Ground state of 13 particles with the Yukawa repulsion exp(−2r)/r in a 3D harmonic trap

13 identical classical particles move in 3 dimensions, each with the energy U = ρ²/2 at distance ρ from the centre. Each of the 78 pairs adds v = exp(−2r)/r, with r the straight-line distance. Enclose the lowest energy E₀ over all configurations.

Bounds, including the cost of any other n, are rounded outwards (lower ones down, upper ones up). Gaps come from the printed bounds.

The tangent in r² at r = 1.43 gives v ≥ 0.11734 − 0.037798r² (rounded outwards). As Σ_pairs r² ≤ 13 Σρ², each particle is left with U − 0.491374ρ² ≥ 0, and E₀ ≥ 9.15.

The best of 600 numerical descents (point group Ih), with its particles grouped by ρ, and with distances and energies from the unrounded positions:
particles | ρ | nearest r | ΣU | Σv within
1 | 0 | 1.097 | 0 | 0
12 | 1.097 | 1.097 | 7.2249 | 3.0051
Pairs between rows add 1.2182. The total, verified and rounded up, gives E₀ ≤ 11.4482.

Let K(x, x′) = Σ_m K_m(ρ, ρ′) P_m(cos γ), with Legendre polynomials of the angle γ at the centre. If each K_m is a positive semidefinite form in a few functions of ρ, then Σ_ij K, with i = j included, is a sum of squares. Subtracting it and sharing the one-body terms among the pairs gives E₀ ≥ 78 min [v − 2K(x, x′) + W(x) + W(x′)] with W = [U − K(x, x)]/12. With functions adapted to the trial configuration above, a semidefinite program picks K at sampled positions, and the minimum is then bounded rigorously on small cells, and far out by the growth of U. Its dual, the relaxed optimum, is a pair distribution that no configuration need have. The table gives its (uncertified) particle count and mean ρ in zones cut midway between the rows above. Gaps are relative to 13a|v′(a)| = 4.19, with a = 1.10 the median nearest distance.
functions for m = 0, 1, … | relaxed optimum | lower bound | gap | seconds
3 1 1 | 0.8 at 0.15, 12.2 at 0.99 | 9.92 | 36% | 6.2
4 2 1 1 1 | 0.02 at 0.31, 12.98 at 1 | 10.892 | 13% | 6.5
4 2 2 2 1 1 | 1 at ≈0, 12 at 1.1 | 11.4451 | 0.074% | 8.6
5 3 3 2 2 1 1 1 | 0.99 at 0.01, 12.01 at 1.1 | 11.4461 | 0.050% | 8.1
6 4 3 3 2 2 2 1 1 0 1 0 1 | 1 at 0.02, 12 at 1.1 | 11.4465 | 0.041% | 9.0

A harmonic costs nothing on a thin shell where its own sum vanishes. On the trial's largest row, the unrounded angles give Σ_ij P_m(cos γ) = 0, 0, 0, 0, 0, 63.36, 0, 0, 0, 18.97, 0, 49.35 for m = 1 to 12. Of the best kernel's gap of 0.0017 (with shares from unrounded values), 2% is the trial's Σ_ij K. Passing from sampled positions to whole cells loses 53%, and the rest is pairs above the minimum.

The number n of particles with ρ < 0.5625 is 1 in the trial and 1 in the best kernel's relaxed optimum. Once n is fixed, pairs with two, one or no particles there can have separate minima. For n = 1 a new kernel gives 12 × 0.1467818 + 66 × 0.1467465 ≥ 11.4466. One more kernel is made for n = 0 and one for n = 2 to 13 together (35 s in all), and each n takes the best bound from any kernel, the earlier ones included:
n | E, at least
0 | 11.5589
1 | 11.4466
2 | 11.5906
3 | 11.7395
4 to 13 | 11.8815
Every ground state thus has n = 1, and any other n costs at least 0.11 more. In all, 11.4466 ≤ E₀ ≤ 11.4482, a gap of 0.038% against the tangent's 55%.